Weighted cluster bounds for the periodic Anderson model on the tetrahelix at n = 2

Spin-½ electrons move on an infinite one-dimensional lattice. Each site i also has a second orbital, labelled i′. The bonds are of three types:
  α (first neighbours): j–(j+1), with t = 1
  β (second neighbours): j–(j+2), with t = 1
  γ (third neighbours): j–(j+3), with t = 0.5
Each site has six bonds.

  H = −Σ_bonds t T_ij + Σ_sites [U₂ d_i′ + ε′ n_i′ − v T_ii′],

with T_ij = Σ_σ (c†_iσ c_jσ + h.c.), n_i = n_i↑ + n_i↓ and d_i = n_i↑ n_i↓. Here U₂ = 8, ε′ = −4 and v = 2. There are n = 2 electrons per site, and e is the ground-state energy per site. How well do clusters of 2 to 4 sites, and stars, bound e from below?

Bounds are rounded outwards (lower ones down, upper ones up), and levels are rounded down unless marked “about”. Unless stated otherwise, gaps and percentages come from the printed numbers.

Single bonds. Sharing each site's terms equally among its bonds writes H as a sum of two-site operators h.
  α, 1 per cell: h = −T_12 − (1/3)(T_11′ + T_22′) + (4/3)(d_1′ + d_2′) − (2/3)(n_1′ + n_2′). With N = 0 to 8 electrons the lowest levels are 0, −5/6 − (1/6)√5 ≥ −1.2061, −2.3898, −3.0538, −3.4913, −3.0538, −2.3898, −5/6 − (1/6)√5 ≥ −1.2061 and 0.
  β, 1 per cell: the same h as α.
  γ, 1 per cell: h = −0.5 T_12 − (1/3)(T_11′ + T_22′) + (4/3)(d_1′ + d_2′) − (2/3)(n_1′ + n_2′). The levels are 0, −7/12 − (1/12)√17 ≥ −0.9270, −1.7853, −2.3482, −2.6026, −2.3482, −1.7853, −7/12 − (1/12)√17 ≥ −0.9270 and 0.
The minima add, so e ≥ −3.4913 − 3.4913 − 2.6026 = −9.5852.

Stars. Give each site its own terms and half of each of its bonds. Its neighbours then enter through a single orbital 2, with hopping ½√(Σt²).
  Σt² = 4 × 1² + 2 × 0.5², so h = −√1.125 T_12 − 2 T_11′ + 8 d_1′ − 4 n_1′, with lowest levels 0, −4.8636, −7.0024, −7.2123, −7.0024, −4.8636 and 0 for N = 0 to 6.
So e ≥ −7.2123.

Upper bounds come from trial states. Uncorrelated sites, filled at random so as to minimize just the on-site terms, have energy about −6.4721. A Hartree–Fock state in a quadrupled cell (local spins up to 0.31 per orbital, hardly any net spin) gives e ≤ −6.5984. Matrix-product states of bond dimension 16, 40 and 100 give e ≤ −6.9426, −7.0105 and −7.0209. A gap is the distance from a lower bound to −7.0209, relative to the energy −6.4721 + 7.0209 = 0.5488 gained over the uncorrelated sites.

Anderson's clusters. Averaging a ground state over the lattice's symmetries keeps its energy and gives equivalent terms equal means. So if a cluster operator h has the same total coefficient, for each type of term, as one cell of H − μ Σ (n_i + n_i′), then e − 2μ = ⟨h⟩, which is at least the lowest level λ of h over all sectors of particle number and Sᶻ. Each bound has its own best μ, and a cluster's means refer to a mixture of the lowest states of h with the right density. The table gives the lower bound on e when each total is shared equally, and when the shares are optimized.
row | sites | shape | bonds | largest sector | equal weights | optimized | gap | seconds
(a) | 0 1 3 | triangle | 1α 1β 1γ | 400 | −8.0872 | −7.9622 | 172% | 0.3
(b) | 0 1 2 3 | complete graph | 3α 2β 1γ | 4900 | −7.4766 | −7.4585 | 80% | 7
No row reaches the star bound.

Number the sites as listed, from 1. Row (a) has bonds α 12, β 23, γ 13. In its certificate, at μ = 0.37, h is the sum over rows of the coefficient times the average of the operators.
operators | equal share | mean at equal shares (uncertified) | optimized coefficient, rounded
T_ii′, total −2:
  T_11′ | 1/3 | 1.27 | −0.27
  T_22′ | 1/3 | 0.86 | −1.46
  T_33′ | 1/3 | 1.27 | −0.27
d_i′, total 8:
  d_1′ | 1/3 | 0.13 | 1.13
  d_2′ | 1/3 | 0.07 | 5.75
  d_3′ | 1/3 | 0.13 | 1.12
n_i′, total −4.37:
  n_1′ | 1/3 | 1.06 | −0.58
  n_2′ | 1/3 | 1.01 | −3.21
  n_3′ | 1/3 | 1.06 | −0.58
n_i, total −0.37:
  n_1 | 1/3 | 0.98 | −0.19
  n_2 | 1/3 | 0.91 | 0
  n_3 | 1/3 | 0.98 | −0.18
The terms that leave no choice add −T_12 − T_23 − 0.5 T_13.
With 0, 1, 2, … electrons the lowest levels are about 0.00, −3.87, −6.27, −7.45, −8.10, −8.685, −8.702, −8.49, −8.07, −7.42, −6.69, −4.78, −1.48. The proved minimum gives e ≥ −8.7023 + 0.37 × 2 = −7.9623. A separate certificate, not shown, has less rounded coefficients, and its own minimum over all particle numbers gives −7.9622. Equal weights let ⟨T_33′⟩ exceed ⟨T_22′⟩ by 0.41, and the optimum brings both to about 1.19.

Reweighting (a) gains 0.1250, or 12% of its gap at equal weights. By the unrounded bounds of separate runs, reweighting only T_ii′ gives 58% of that gain, only d_i′ gives 9% and only n_i′ with n_i gives 5%. Reweighting all but T_ii′ gives 16%, all but d_i′ gives 58% and all but n_i′ with n_i gives 62%.

The gap 0.9413 of (a) splits among the terms of H by the difference of their uncertified means:
term | coefficient per site | mean in the bound | in the best trial state | part of the gap
T_ii′ | −2 | 1.1926 | 1.5344 | −0.684
T_ij on α bonds | −1 | 0.9739 | 0.4259 | 0.548
T_ij on β bonds | −1 | 0.9740 | 0.4307 | 0.543
T_ij on γ bonds | −0.5 | 0.8715 | 0.1575 | 0.357
d_i′ | 8 | 0.1287 | 0.1342 | 0.044
n_i′ | −4 | 1.0557 | 1.0225 | 0.133

Result: −7.2123 ≤ e ≤ −7.0209, a gap of 35%. The lower bound comes from the stars, as worked above. The best mean-field energy found, −6.5984, is too high by 0.4225 to 0.6139.